Bound states of a waveguide link with two leads

· · · · · · A · ·
· B · C D E F G H
I J K L · · · · ↓
↓ · · · · · · · ·

A to L are unit squares. Each arrow continues its row or column to infinity. With hard walls, bound the eigenvalues λₙ of −∇² below the continuum.

Bounds are rounded outwards (lower ones down, upper ones up). Gaps and binding energies come from the printed numbers.

The leads are 1 wide, so the continuum's edge is π² = 9.869604. Hersch's method gives each shared border its own number p, and adds p∫ψ² over that border to the energy on one side and −p∫ψ² on the other, which changes nothing in total. Each piece then separates into intervals with these Robin coefficients at their ends (∞ at walls), and λ₁ is at least the lowest piece's level. The table gives each interval's two coefficients and its ground state, with rounded constants and coordinates measured within the piece, and adds up the exact levels, each rounded down.

piece | x ends: ground state | y ends: ground state | level ≥
A | (∞, ∞): sin(πx) | (−1.9, ∞): sinh(1.80(1−y)) | 9.86 − 3.24 = 6.62
B | (∞, ∞): sin(πx) | (−1.9, ∞): sinh(1.80(1−y)) | 9.86 − 3.24 = 6.62
C | (∞, 1.8): sin(2.25x) | (−0.4, ∞): sin(1.26(1−y)) | 5.04 + 1.59 = 6.63
D | (−1.8, 1.6): cosh(1.81(1−x) + 1.4) | (∞, ∞): sin(πy) | −3.27 + 9.86 = 6.59
E | (−1.6, −0.4): cosh(1.76(1−x) − 0.23) | (∞, ∞): sin(πy) | −3.10 + 9.86 = 6.76
F | (0.4, 1.7): cos(1.25x − 0.31) | (∞, 1.9): sin(2.27y) | 1.55 + 5.14 = 6.69
G | (−1.7, 0.4): cosh(1.76(1−x) + 0.23) | (∞, ∞): sin(πy) | −3.12 + 9.86 = 6.74
H | (−0.4, ∞): sin(1.26(1−x)) | (1.79, ∞): sin(2.24(1−y)) | 1.59 + 5.03 = 6.62
I | (∞, −0.4): sin(1.26x) | (1.79, ∞): sin(2.24(1−y)) | 1.59 + 5.03 = 6.62
J | (0.4, 1.6): cos(1.23x − 0.31) | (∞, 1.9): sin(2.27y) | 1.51 + 5.14 = 6.65
K | (−1.6, −0.6): cosh(1.79(1−x) − 0.35) | (∞, ∞): sin(πy) | −3.21 + 9.86 = 6.65
L | (0.6, ∞): sin(1.88(1−x)) | (∞, 0.4): sin(1.79y) | 3.53 + 3.20 = 6.73

The leads at H and I, with p = −1.79, have π² − 1.79² ≥ 6.66. So λ₁ ≥ 6.59.

Cutting off a lead 1.5 widths down with a Robin wall of coefficient κ leaves a tail that costs at least its threshold minus κ². So λₙ is at least the smaller of that and the cut region's n-th level, which finite elements bound by Lehmann–Goerisch. The same functions, with tails that decay at the rate κ, give upper bounds. Binding is the edge minus the upper bound.

n | κ | lower | upper | binding/edge | gap/binding
1 | 1.479 | 7.67945 | 7.67966 | 22.2% | 0.0096%
2 | 1.369 | 7.99412 | 7.99435 | 19.0% | 0.012%
3 | 1.129 | 8.59404 | 8.59458 | 12.9% | 0.042%
4 | 0.7175 | 9.35424 | 9.35461 | 5.22% | 0.072%

Neumann cuts at the arrows' tails leave level 5 at or above 10.15, so exactly four levels lie below the edge. The maps give the trial probabilities in percent (uncertified), with the sign of ψ, or ± where both signs matter.

n = 1, with 4% in the leads:
 ·  ·  ·  ·  ·  · <1  ·  ·
 · 10  ·  1 <1 <1 <1 <1 <1
20 53 10  2  ·  ·  ·  ·  ·

n = 2, with 1% in the leads:
  ·   ·   ·   ·   ·   · +12   ·   ·
  ·  <1   ·  <1  +1 +11 +59 +13  +3
 <1  <1  <1  <1   ·   ·   ·   ·   ·

n = 3, with 1% in the leads:
  ·   ·   ·   ·   ·   ·  <1   ·   ·
  ·  −1   · +38 +11  +1  −1  <1  <1
 −3  −2  +7 +35   ·   ·   ·   ·   ·

n = 4, with 35% in the leads:
  ·   ·   ·   ·   ·   ·  −1   ·   ·
  ·  <1   ·  <1  <1  −2  −5 +12 +45
 <1  <1  <1  <1   ·   ·   ·   ·   ·